A bulk donor with spin–orbit coupling along one axis, in a Zeeman field

In effective atomic units, H = ½p² + σ_yp_z − ½σ_z − 1/r, with Pauli matrices σ. Enclose E, the second level with L_z = m = 0 and even parity under z → −z combined with σ_z, in the 3D continuum.

Bounds, including intermediate ones, are rounded outwards (lower ones down, upper ones up). Gaps and percentages come from the printed numbers.

Without the attraction, H₀ has the lowest band ½p² − √(p_z² + 0.5²). At its minimum the spin makes an angle with the field whose cosine is 0.5, and the energy is E₀ = −1²/2 − 0.5²/2 = −0.625.

Giving 0.17p² to the attraction puts its second level in this sector, n = 2, at −0.125/0.34. Then the band of H₀ − 0.17p² starts at −1²/1.32 − 0.66·0.5²/2 ≥ −0.8401. Together, E ≥ −1.2078.

To prove E ≥ ε, show that H − ε has at most one negative eigenvalue. For a share t of the kinetic energy, write H − ε = [t(p² + λ²)/2 − 1/r] + W. The bracket is diagonal in the Sturmians, which are Coulomb functions with the common exponent λ and ⟨1/r⟩ = 1. Its entries are tλn − 1, with n = radial nodes + ℓ + 1, so only the first few are negative. If W ≥ 0, then W ≥ WP(PWP)⁻¹PW for any projector P (Aronszajn), and with P on a few Sturmians that leaves a finite matrix.

Now P takes all Sturmians with n ≤ N. The upper bound is Rayleigh–Ritz's in the same shells, with its own λ, and both are checked in interval arithmetic.
N | functions | λ | t | lower | upper | gap/binding | seconds, given λ
2 | 3 | 1.1 | 0.34 | −1.06 | −0.62 | 2.5 | 0.009
3 | 6 | 1.2 | 0.24 | −0.93 | −0.716 | 1.2 | 0.01
5 | 15 | 1 | 0.21 | −0.839 | −0.775 | 0.36 | 0.009
7 | 28 | 1 | 0.186 | −0.8099 | −0.7943 | 0.089 | 0.01
10 | 55 | 1.2 | 0.148 | −0.80095 | −0.79996 | 0.0056 | 0.02
14 | 105 | 1.2 | 0.148 | −0.8004526 | −0.800432 | 1.2e-4 | 0.03
20 | 210 | 1.2 | 0.148 | −0.800443540 | −0.800443502 | 2.2e-7 | 0.09
The binding energy obeys 0.175443502 ≤ E₀ − E ≤ 0.175443540, and relative gaps use its lower end. The earlier lower bound falls short of the best upper one by 232% (shared kinetic energy).

Keeping only the lowest angular momenta, at N = 14 and the same λ, with t searched afresh:
max ℓ | its weight in ψ at N = 20 (uncertified) | lower | upper
0 | 0.4454 | −1.06 | −0.62
1 | 0.0868 | −0.93 | −0.701
2 | 0.2249 | −0.883 | −0.746
3 | 0.0730 | −0.849 | −0.771
4 | 0.1054 | −0.834 | −0.784

The best Ritz function's moments (uncertified) are ⟨1/r⟩ ≈ 0.326, ⟨r⟩ ≈ 3.68, ⟨σ_yp_z⟩ ≈ −0.657 and ⟨σ_z⟩ ≈ 0.618.

Other levels, bounded the same way:
sector | level | lower | upper | level − E ≥ | ≤
m = 0, odd parity | 1 | −1.02386 | −1.02385 | −0.22342 | −0.22340
m = 1, even parity | 1 | −0.76662 | −0.76661 | 0.03382 | 0.03384
m = 1, odd parity | 1 | −0.75175 | −0.75174 | 0.04869 | 0.04871
m = 0, even parity | 1 | −1.24994 | −1.24991 | −0.44950 | −0.44946

Varying a factor on the coupling:
factor | E₀ | binding at least | at most
0.3 | −0.5 | 0.13096 | 0.13097
0.7 | −0.5 | 0.17422 | 0.17423
1 | −0.625 | 0.17544 | 0.17545
1.4 | −1.044 | 0.14393 | 0.14394
So the binding energy isn't monotonic in it.